The lowest Pᵉ level of four bosons on a centre of charge 6, by projecting the repulsion

Four identical spinless bosons of unit mass and charge −1 move around a fixed charge Z = 6. In the continuum and in atomic units, H = Σᵢ(pᵢ²/2 − 6/rᵢ) + Σᵢ<ⱼ 1/rᵢⱼ. The sector Pᵉ has L = 1 and even parity, with multiplets at E₁ ≤ E₂ ≤ …. Enclose E₁.

Bounds and ranges are rounded outwards (lower ends down, upper ends up), with the blocks' levels rounded down. The shares kept and each step's gap come from the printed numbers.

Without repulsion the orbitals lie at −18/n², and Pᵉ begins with 1s²2p3p at −42.5; 1s²2p4p at −41.625. So E₁ ≥ −42.5. As Z → ∞ the lowest level becomes 1s²2p3p. The hydrogenic Slater integrals of 1s²2p3p, in units of Z, are F⁰ = 5/8 for 1s²; F⁰ = 59/243, G¹ = 112/2187 for 1s2p; F⁰ = 1783/16384, G¹ = 891/65536 for 1s3p; F⁰ = 36697/390625, F² = 2022/78125, G⁰ = 96768/9765625, G² = 110592/9765625 for 2p3p.

For a projector P on pair functions, Cauchy–Schwarz gives 1/r₁₂ ≥ P(P r₁₂ P)⁻¹P (Bazley). With a single function this replaces ⟨1/r₁₂⟩ by 1/⟨r₁₂⟩. At Z = 6 the six pairs of 1s²2p3p Pᵉ are:
pair | number | ⟨1/r₁₂⟩ | ⟨r₁₂⟩ | share kept
1s² S | 1 | F⁰ = 3.750 | 0.3646 | 73%
1s2p P° | 2 | F⁰ + G¹/3 = 1.559 | 0.8514 | 75%
1s3p P° | 2 | F⁰ + G¹/3 = 0.6801 | 2.097 | 70%
2p3p Pᵉ | 1 | F⁰ − F²/5 − G⁰ + G²/5 = 0.4867 | 2.298 | 89%
Summed over pairs, that keeps 6.48 of a repulsion of 8.71.

Let P cover all pairs from 1s, 2p–3p, so that a boson outside this set feels no repulsion. Lower all omitted orbitals of each l to the first of them, written for instance ≥3d (Fox). This comparison Hamiltonian splits into blocks. The inner block, with all four in the set, has four states, starting at −35.836. The others have infinitely degenerate levels. Here are the lowest few, one for each symmetry of the core, which is named by its largest component:
1s² S + ≥3d, ≥3d: −33.243 − 18/9 − 18/9 ≥ −37.243
1s²2p P° + ≥4p: −35.380 − 18/16 ≥ −36.505
The first undercuts −35.836, so E₁ ≥ −37.243.

Next we add hydrogenic shells or compact orbitals r^(l+j) exp(−12r), j = 0, 1, …, whose one-boson levels are also replaced by lower bounds. Compact (1,1) means one s and one p in all. At each step E₁ lies above the lesser of the two block columns, and below full CI in the same orbitals, all verified in interval arithmetic. Gaps are relative to 7.559, the best CI energy's rise above −42.5, and times leave out the integrals and the other moves.
step | added | states | inner block's lowest level | lowest other block | CI | gap | seconds | other moves tried, and their gaps
1 | 1s, 2p–3p | 4 | −35.836 | S + ≥3d, ≥3d at −37.243 | −33.787 | 46% | 0.07 | –
2 | 4p–5p, 3d | 104 | −35.973 | P° + ≥6p at −35.858 | −34.730 | 16% | 0.05 | compact (1,1): 37%
3 | compact (1,1) | 265 | −35.409 | P° + ≥6p at −35.296 | −34.802 | 8.0% | 0.07 | 6p: 16%
4 | compact (2,2,1) | 870 | −35.188 | P° + ≥6p at −35.083 | −34.882 | 4.0% | 0.2 | 6p: 8.0%
5 | compact (3,3,2,1) | 2952 | −35.094 | P° + ≥6p at −34.997 | −34.916 | 2.4% | 2.4 | 6p: 4.0%; 4d: 3.9%
6 | compact (5,4,3,2) | 8462 | −35.049 | P° + ≥6p at −34.957 | −34.931 | 1.6% | 11 | 6p: 2.3%; 4d: 2.3%
7 | compact (7,6,5,4,3) | 56499 | −35.006 | P° + ≥6p at −34.921 | −34.941 | 0.86% | 78 | 6p: 1.5%; 4d: 1.5%
Step 2 moves the limiting block's ≥3d to ≥4d for two bosons, worth 18(1/9 − 1/16 + 1/9 − 1/16) = 1.75, and the bound, now set by the inner block, gains 1.270. Thus −35.006 ≤ E₁ ≤ −34.941, from step 7.

These diagnostics are uncertified, and use unrounded values. The last CI state's repulsion of 6.42 comes mainly from the pair symmetries below. The fourth column is the share that the projection misses in each step's own CI state. The last is how far the lowest inner level, whichever state that then is, falls if this symmetry's repulsion is dropped.
symmetry | pairs | repulsion | missed at steps 1–7 | fall
S | 1.00 | 3.44 | 26%, 26%, 6.4%, 3.0%, 2.1%, 1.7%, 1.2% | 3.56
P° | 4.00 | 2.69 | 22%, 6.4%, 4.2%, 2.3%, 1.2%, 0.81%, 0.38% | 3.48
Pᵉ | 1.00 | 0.282 | 11%, 3.1%, 3.0%, 2.8%, 2.6%, 2.3%, 1.7% | 0.301
In all 0.055 is missed, 73% of it in S pairs, against a last gap of 0.065. Traces aside, the CI state (in brackets, the inner block's) has 1.999 (1.999) s and 2.001 (2.001) p bosons, and in unscreened orbitals it includes 45% (43%) 1s²2p4p, 38% (40%) 1s²2p3p, 15% (14%) 1s²3p4p and 0.37% (0.33%) 1s²2p5p.

A core with L = 0 and even parity can't couple with a free boson to Pᵉ. The Pᵉ continuum starts at the lowest P° level of three bosons, which a separate calculation puts in [−34.370, −34.369]. So E₁ is bound by 0.571 to 0.637. With the inner block's next level in place of its lowest, the lower bound on E₂ first clears −34.941 at step 7, with −34.921, which proves E₂ − E₁ ≥ 0.020.

Beyond first order, Δ = E₁ + (85/72)Z² − 1.45258Z lies in [−1.222, −1.156]. Projection and CI at other charges give:
Z = 4 (1s, 2p–9p, 3d–5d, 4f–5f, 5g + 14 compact): E₁ in [−14.268, −14.223], Δ in [−1.190, −1.144]
Z = 10 (1s, 2p–4p, 3d + 25 compact): E₁ in [−104.844, −104.670], Δ in [−1.315, −1.140]